Which excitation classes a density-matrix bound needs: fulminic acid (HCNO), (10e, 10o)

The model geometry is linear, with these bond lengths in Å: C–N 1.16; N–O 1.19; C–H 1.07. H is the Coulomb Hamiltonian of 10 electrons in the 10 natural orbitals of a ¹A₁ CASSCF/def2-SVP solution, with 6 inner orbitals (4 a₁, 1 b₁, 1 b₂) kept full. This finite model is defined by its integrals in double precision, and its lower bounds say nothing about the continuum.

Orbitals (C2v labels; main atomic weights):
1 (a₁): σ(C–N, N–O); N 2s 46%, O 2p 36%
2 (a₁): σ(C–N, N–O, C–H); N 2p 38%, C 2s 33%
3 (a₁): σ(C–N, C–H); C 2p 46%, H 1s 27%
4 (b₁), 5 (b₂): π(C–N); C 2p 50%, N 2p 45%
6 (b₁), 7 (b₂): π*(C–N, N–O); C 2p 47%, N 2p 40%
8 (a₁): σ*(C–N, C–H); C 2s 44%, N 2s 25%, H 1s 21%
9 (a₁): σ*(N–O, C–H); O 2p 23%, H 1s 21%, N 2s 20%
10 (a₁): σ*(C–N, N–O, C–H); C 2p 31%, N 2p 27%, H 1s 17%

The determinant Φ with occupations |2222200000⟩ lies at −167.4942 hartree. E is H's lowest singlet eigenvalue, in millihartree (mEh) from there, and −E will be called the correlation energy. If operators are sorted by whether each index is filled or empty in Φ, which classes tighten the lower bound?

Energy bounds are rounded outwards (lower ones down, upper ones up). The gaps and percentages that follow come from the printed numbers.

⟨H⟩ is linear in the one- and two-electron density matrices (the moments), so its minimum under conditions that every state obeys is a lower bound, here certified in interval arithmetic. The minimizing moments are called the optimum. With annihilators a, occupations n = a†a and their total N, ⟨B†B⟩ ≥ 0 for any linear combination B of monomials aa (D), a†a† (Q) or a†a (G). For aaa (T1) or a†aa (T2), the three-electron terms cancel in ⟨B†B + BB†⟩ ≥ 0. The moments are spin-invariant, and obey the sum rules ⟨X(N − 10)⟩ = ⟨XS_z⟩ = 0 for X = 1 or a†a.

Full CI (5,180 ¹A₁ functions) gives a state Ψ with the leading weights |2222200000⟩ 0.916, |2221111000⟩ 0.017, |2220220000⟩ 0.014, |2222002000⟩ 0.014, |2121210100⟩ 0.0026, |2122101100⟩ 0.0026 and occupations 1.985, 1.982, 1.979, 1.940, 1.940, 0.060, 0.060, 0.026, 0.017, 0.012. Ψ proves E ≤ −165.641 and is numerically exact, so a lower bound's gap to that is its own slack. DQG gives E ≥ −191.0 in 3.3 s, a gap of 25.359 mEh, or 15% of the correlation energy.

Write o for an annihilator on the filled orbitals 1, 2, 3, 4 and 5, and v for one on the empty 6, 7, 8, 9 and 10. The column Φ has ⟨B†B⟩, or ⟨B†B + BB†⟩, in Φ for a monomial B on distinct spin orbitals. Moments are uncertified. Barring one class of monomials from the B of DQG gives:
class | monomials | Φ | E ≥ without it | factor on the gap
oo (D) | C(10,2) = 45 | 1 | −197.1 | ×1.24
ov (D) | 10×10 = 100 | 0 | −192.9 | ×1.07
vv (D) | C(10,2) = 45 | 0 | −197.5 | ×1.26
o†o† (Q) | C(10,2) = 45 | 0 | −199.7 | ×1.34
o†v† (Q) | 10×10 = 100 | 0 | −193.0 | ×1.08
v†v† (Q) | C(10,2) = 45 | 1 | −199.0 | ×1.32
o†o (G) | 10×10 = 100 | 0 | −407 | ×9.52
o†v (G) | 10×10 = 100 | 0 | −1087 | ×36.3
v†o (G) | 10×10 = 100 | 1 | −979 | ×32.1
v†v (G) | 10×10 = 100 | 0 | −412 | ×9.71

Without vv, the optimum violates D, for example on orbitals 4 [π(C–N)], 6 [π*(C–N, N–O)] and 10 [σ*(C–N, N–O, C–H)]. Take B₁ = a₄↓a₄↑, B₂ = a₆↓a₆↑ and B₃ = a₁₀↓a₁₀↑.
rounded mean of | Ψ | optimum
B₁†B₁ = n₄↑n₄↓ | 0.956 | 0.951
B₂†B₂ = n₆↑n₆↓ | 0.016 | 0.017
B₃†B₃ = n₁₀↑n₁₀↓ | 0.001 | 0.000
B₁†B₂ = a†₄↑a†₄↓a₆↓a₆↑ | −0.121 | −0.133
B₁†B₃ = a†₄↑a†₄↓a₁₀↓a₁₀↑ | −0.003 | −0.026
B₂†B₃ = a†₆↑a†₆↓a₁₀↓a₁₀↑ | 0.001 | −0.006
For B = B₁ + 4B₂ + 4B₃, the last column gives ⟨B†B⟩ = 0.951 + 16×0.017 + 16×0.000 − 8×0.133 − 8×0.026 − 32×0.006 = −0.241, against 0.268 in Ψ.

Without o†o†, the optimum violates Q, for example on orbitals 3 [σ(C–N, C–H)] and 4, 5 [π(C–N)]. Take B₁ = a†₅↑a†₅↓, B₂ = a†₄↑a†₄↓ and B₃ = a†₃↑a†₃↓.
rounded mean of | Ψ | optimum
B₁†B₁ = (1−n₅↑)(1−n₅↓) = 1 − n₅↑ − n₅↓ + n₅↑n₅↓ | 0.017 | 0.014
B₂†B₂ = (1−n₄↑)(1−n₄↓) = 1 − n₄↑ − n₄↓ + n₄↑n₄↓ | 0.017 | 0.014
B₃†B₃ = (1−n₃↑)(1−n₃↓) = 1 − n₃↑ − n₃↓ + n₃↑n₃↓ | 0.005 | 0.006
B₁†B₂ = a₅↓a₅↑a†₄↑a†₄↓ = a†₄↑a†₄↓a₅↓a₅↑ | 0.003 | −0.015
B₁†B₃ = a₅↓a₅↑a†₃↑a†₃↓ = a†₃↑a†₃↓a₅↓a₅↑ | 0.002 | −0.008
B₂†B₃ = a₄↓a₄↑a†₃↑a†₃↓ = a†₃↑a†₃↓a₄↓a₄↑ | 0.002 | −0.008
For B = B₁ + B₂ + B₃, the last column gives ⟨B†B⟩ = 0.014 + 0.014 + 0.006 − 2×0.015 − 2×0.008 − 2×0.008 = −0.028, against 0.053 in Ψ.

Without o†v, the optimum violates G, for example on orbitals 4, 5 [π(C–N)] and 6, 7 [π*(C–N, N–O)]. Take B₁ = a†₇↑a₅↑, B₂ = a†₄↑a₆↑ and B₃ = a†₄↓a₆↓.
rounded mean of | Ψ | optimum
B₁†B₁ = n₅↑(1−n₇↑) = n₅↑ − n₅↑n₇↑ | 0.967 | 0.873
B₂†B₂ = (1−n₄↑)n₆↑ = n₆↑ − n₄↑n₆↑ | 0.027 | 0.122
B₃†B₃ = (1−n₄↓)n₆↓ = n₆↓ − n₄↓n₆↓ | 0.027 | 0.122
B₁†B₂ = a†₅↑a₇↑a†₄↑a₆↑ = a†₄↑a†₅↑a₇↑a₆↑ | 0.047 | 0.329
B₁†B₃ = a†₅↑a₇↑a†₄↓a₆↓ = a†₄↓a†₅↑a₇↑a₆↓ | 0.078 | 0.328
B₂†B₃ = a†₆↑a₄↑a†₄↓a₆↓ = −a†₄↓a†₆↑a₆↓a₄↑ | 0.009 | 0.000
For B = B₁ − B₂ − B₃, the last column gives ⟨B†B⟩ = 0.873 + 0.122 + 0.122 − 2×0.329 − 2×0.328 + 2×0.000 = −0.197, against 0.789 in Ψ.

Now add one three-index class to DQG. An eigenvalue is the least value of a condition's mean square over B with coefficients of norm 1, here at the DQG optimum (– if above −10⁻⁵).
class | monomials | Φ | eigenvalue | E ≥ | gap closed
ooo (T1) | C(10,3) = 120 | 1 | – | −191.0 | 0%
oov (T1) | C(10,2)×10 = 450 | 0 | −0.0050 | −185.53 | 22%
ovv (T1) | 10×C(10,2) = 450 | 0 | −0.0052 | −185.45 | 22%
vvv (T1) | C(10,3) = 120 | 1 | – | −191.0 | 0%
o†oo (T2) | 10×C(10,2) = 450 | 0 | −0.0017 | −190.7 | 1.2%
o†ov (T2) | 10×10×10 = 1000 | 0 | −0.0046 | −184.41 | 26%
o†vv (T2) | 10×C(10,2) = 450 | 1 | – | −191.0 | 0%
v†oo (T2) | 10×C(10,2) = 450 | 1 | – | −191.0 | 0%
v†ov (T2) | 10×10×10 = 1000 | 0 | −0.0060 | −186.2 | 19%
v†vv (T2) | 10×C(10,2) = 450 | 0 | −0.0020 | −190.9 | 0.4%

Within o†ov, the DQG optimum violates T2, for example on orbitals 1 [σ(C–N, N–O)], 2 [σ(C–N, N–O, C–H)] and 9 [σ*(N–O, C–H)]. Take B₁ = a†₁↓a₉↓a₂↑ and B₂ = a†₁↓a₉↓a₁↑ (braces are anticommutators).
rounded mean of | Ψ | DQG
{B₁†, B₁} = (1−n₁↓)n₂↑n₉↓ + n₁↓(1−n₂↑)(1−n₉↓) = n₁↓ − n₁↓n₂↑ − n₁↓n₉↓ + n₂↑n₉↓ | 0.0085 | 0.0067
{B₂†, B₂} = n₁↑(1−n₁↓)n₉↓ + (1−n₁↑)n₁↓(1−n₉↓) | 0.0051 | 0.0014
{B₁†, B₂} = [(1−n₁↓)n₉↓ − n₁↓(1−n₉↓)]a†₂↑a₁↑ = −(n₁↓ − n₉↓)a†₂↑a₁↑ | −0.0031 | −0.0038
In the last column the cross term's size exceeds the Cauchy–Schwarz limit √(0.0067×0.0014) = 0.0031. For B = B₁ + 2B₂, ⟨B†B + BB†⟩ = 0.0067 + 4×0.0014 − 4×0.0038 = −0.0029, against 0.0165 in Ψ. Alone, this 2×2 block gains next to nothing.

Two classes in the same B also bring their cross terms. The best six of the 21 pairs within T1 or T2:
pair | their separate shares | E ≥ | gap closed
o†ov with v†vv | 26% and 0.4% | −179.19 | 47%
o†oo with v†ov | 1.2% and 19% | −179.58 | 45%
oov with ovv | 22% and 22% | −180.34 | 42%
ooo with ovv | 0% and 22% | −180.83 | 40%
o†ov with v†oo | 26% and 0% | −180.92 | 40%
o†ov with v†ov | 26% and 19% | −181.40 | 38%

Across o†ov and v†vv, the DQG optimum violates T2, for example on orbitals 3 [σ(C–N, C–H)], 4 [π(C–N)], 6 [π*(C–N, N–O)], 8 [σ*(C–N, C–H)], 9 [σ*(N–O, C–H)] and 10 [σ*(C–N, N–O, C–H)]. Take B₁ = a†₆↓a₁₀↑a₉↑, B₂ = a†₆↓a₉↑a₈↑ and B₃ = a†₄↓a₉↑a₃↑.
rounded mean of | Ψ | DQG
{B₁†, B₁} = (1−n₆↓)n₉↑n₁₀↑ + n₆↓(1−n₉↑)(1−n₁₀↑) = n₆↓ − n₆↓n₉↑ − n₆↓n₁₀↑ + n₉↑n₁₀↑ | 0.0282 | 0.0318
{B₂†, B₂} = (1−n₆↓)n₈↑n₉↑ + n₆↓(1−n₈↑)(1−n₉↑) | 0.0263 | 0.0260
{B₃†, B₃} = n₃↑(1−n₄↓)n₉↑ + (1−n₃↑)n₄↓(1−n₉↑) | 0.0066 | 0.0019
{B₁†, B₂} = −[(1−n₆↓)n₉↑ − n₆↓(1−n₉↑)]a†₁₀↑a₈↑ = (n₆↓ − n₉↑)a†₁₀↑a₈↑ | −0.0008 | −0.0007
{B₁†, B₃} = −[n₉↑ + (1−n₉↑)]a†₄↓a†₁₀↑a₆↓a₃↑ = −a†₄↓a†₁₀↑a₆↓a₃↑ | −0.0043 | −0.0061
{B₂†, B₃} = [n₉↑ + (1−n₉↑)]a†₄↓a†₈↑a₆↓a₃↑ = a†₄↓a†₈↑a₆↓a₃↑ | −0.0048 | −0.0071
For B = B₁ + B₂ + 4B₃, the last column gives ⟨B†B + BB†⟩ = 0.0318 + 0.0260 + 16×0.0019 − 2×0.0007 − 8×0.0061 − 8×0.0071 = −0.0188, against 0.0857 in Ψ. Alone, this 3×3 block gains next to nothing.

Across o†oo and v†ov, the DQG optimum violates T2, for example on orbitals 4, 5 [π(C–N)] and 6, 7 [π*(C–N, N–O)]. Take B₁ = a†₄↓a₅↓a₅↑ and B₂ = a†₆↑a₇↑a₅↑.
rounded mean of | Ψ | DQG
{B₁†, B₁} = (1−n₄↓)n₅↑n₅↓ + n₄↓(1−n₅↑)(1−n₅↓) = n₄↓ − n₄↓n₅↑ − n₄↓n₅↓ + n₅↑n₅↓ | 0.0347 | 0.0393
{B₂†, B₂} = n₅↑(1−n₆↑)n₇↑ + (1−n₅↑)n₆↑(1−n₇↑) | 0.0040 | 0.0023
{B₁†, B₂} = [n₅↑ + (1−n₅↑)]a†₅↓a†₆↑a₇↑a₄↓ = a†₅↓a†₆↑a₇↑a₄↓ | 0.0086 | 0.0116
In the last column the cross term's size exceeds the Cauchy–Schwarz limit √(0.0393×0.0023) = 0.0095. For B = B₁ − 3B₂, ⟨B†B + BB†⟩ = 0.0393 + 9×0.0023 − 6×0.0116 = −0.0096, against 0.0191 in Ψ. Alone, this 2×2 block gains next to nothing.

From the best pair, classes are added according to the eigenvalue that they expose at the last optimum.
added | eigenvalue | spin-adapted operators | E ≥ | gap over −E | DQG gap closed | seconds
o†ov, v†vv | −0.0058 | 550 | −179.19 | 8.2% | 47% | 2.4
v†oo | −0.0063 | 725 | −172.22 | 4.0% | 74% | 2.5
v†ov | −0.0017 | 1100 | −169.80 | 2.5% | 84% | 9.9
o†oo | −0.00072 | 1275 | −167.82 | 1.3% | 91% | 13
o†vv | −0.00013 | 1450 | −166.700 | 0.64% | 96% | 14
ooo, oov, ovv, vvv | not calculated | 1900 | −166.700 | 0.64% | 96% | 18

With 29% of the operators, o†ov and v†vv bring 49% of what all of T1 and T2 bring.